Casimir bounds for Fe₆ as a closed ladder of 3 rungs with crossed diagonals

All 6 sites are Fe³⁺ (s = 5/2). H = Σ J Sᵢ·Sⱼ over 15 bonds (model values, cm⁻¹):
J = 50 on 1–2, 1–3, 1–5, 1–6, 2–3, 2–4, 2–6, 3–4, 3–5, 4–5, 4–6, 5–6
J = 10 on 1–4, 2–5, 3–6
Bound E₀, the lowest of its 46,656 energies, by splitting H into solvable pieces.

Bounds are rounded outwards (lower ones down, upper ones up). Gaps come from the printed bounds.

If H is a sum of pieces, E₀ is at least the sum of their lowest eigenvalues. S(A) sums the spins on the sites A, so S(A)² = Σ s(s+1) + 2Σ Sᵢ·Sⱼ. Two such spins of sizes a and b, coupled to c (written a ⊗ b → c), have S(A)·S(B) = [c(c+1) − a(a+1) − b(b+1)]/2. Images are under the 48 symmetries generated by (1 2)(4 5), (3 6) and (2 3)(5 6).

Minimizing each bond, E₀ ≥ −12×50×(5/2)×(5/2 + 1) − 3×10×(5/2)×(5/2 + 1) = −5512.5. That would need S₁·S(2…6) = −5×8.75 = −43.75, below its minimum −33.75.

A star is a site with some of its neighbours. A linear program shares the couplings among stars:
  5 S₁·S(2…6) ≥ −5×(5/2)×(25/2 + 1) = −168.75 [6 images]
  20 S₁·S(2,3,5,6) ≥ −20×(5/2)×(10 + 1) = −550 [6 images]
Pairs in several pieces get their full J: 2×20 + 2×5 = 50 on 1–2; 2×5 = 10 on 1–4 (and pairs equivalent by symmetry). So E₀ ≥ −6×168.75 − 6×550 = −4312.5. No weights do better: ⟨Sᵢ·Sⱼ⟩ = −6.875 on 1–2, 1–3, 1–5, 1–6, 2–3, 2–4, 2–6, 3–4, 3–5, 4–5, 4–6, 5–6; −6.25 on 1–4, 2–5, 3–6 obeys all such inequalities at this energy. But it makes S(1…6)² = 52.5 + 2×(−12×6.875 − 3×6.25) = −150, below its minimum 0.

Adding cliques:
  25 S(1…6)² ≥ 0
  −40 S₁·S₄ ≥ −40×(5/2)×(5/2) = −250; likewise S₂·S₅ and S₃·S₆
Pairs in several pieces get their full J: 50 − 40 = 10 on 1–4 (and pairs equivalent by symmetry). Subtract the squares' s(s+1) terms, 150×8.75 = 1312.5. So E₀ ≥ −3×250 − 1312.5 = −2062.5.

Any state's mean energy bounds E₀ from above. A collinear state with 2, 3, 5 down frustrates 1–4, 1–6, 2–3, 2–5, 3–5, 4–6 and gives −8×312.5 − 62.5 + 2×62.5 + 4×312.5 = −1187.5. In a coupled state Sᵢ acts as gᵢS(A) (projection theorem), with g = 1 at first. Joining A to B adds the energy K times the product S(A)·S(B), where K = Σ J gᵢgⱼ over the bonds between them:
  Align S(1,4) to 5: g = 1/2, inner bonds 10×6.25 = 62.5.
  Align S(2,5) to 5: g = 1/2, inner bonds 10×6.25 = 62.5.
  Align S(3,6) to 5: g = 1/2, inner bonds 10×6.25 = 62.5.
  S(2,5) with S(3,6), 5 ⊗ 5 → 5: product (30 − 30 − 30)/2 = −15, K = 4×50×(1/2)×(1/2) = 50, energy −750; g scales by 1/2 and 1/2.
  S(1,4) with S(2,3,5,6), 5 ⊗ 5 → 0: product (0 − 30 − 30)/2 = −30, K = 8×50×(1/4)×(1/2) = 50, energy −1500.
So E₀ ≤ 3×62.5 − 750 − 1500 = −2062.5, with S = 0.

method | certified E₀ | relative gap to −2062.5
15 bonds | ≥ −5512.5 | 167%
+ 156 stars | ≥ −4312.5 | 109%
+ 42 cliques | ≥ −2062.5 | 0
SDP, ⟨O†O⟩ ≥ 0 for O linear in the spins (2 moments, <0.1 s) | ≥ −2362.6 | 15%
SDP, O quadratic (11 moments, <0.1 s) | ≥ −2062.501 | <0.001%
collinear | ≤ −1187.5 | 42%
coupled | ≤ −2062.5 | 0

The bounds meet: E₀ = −2062.5 cm⁻¹ exactly, and the coupled state minimizes every piece of the last split at once.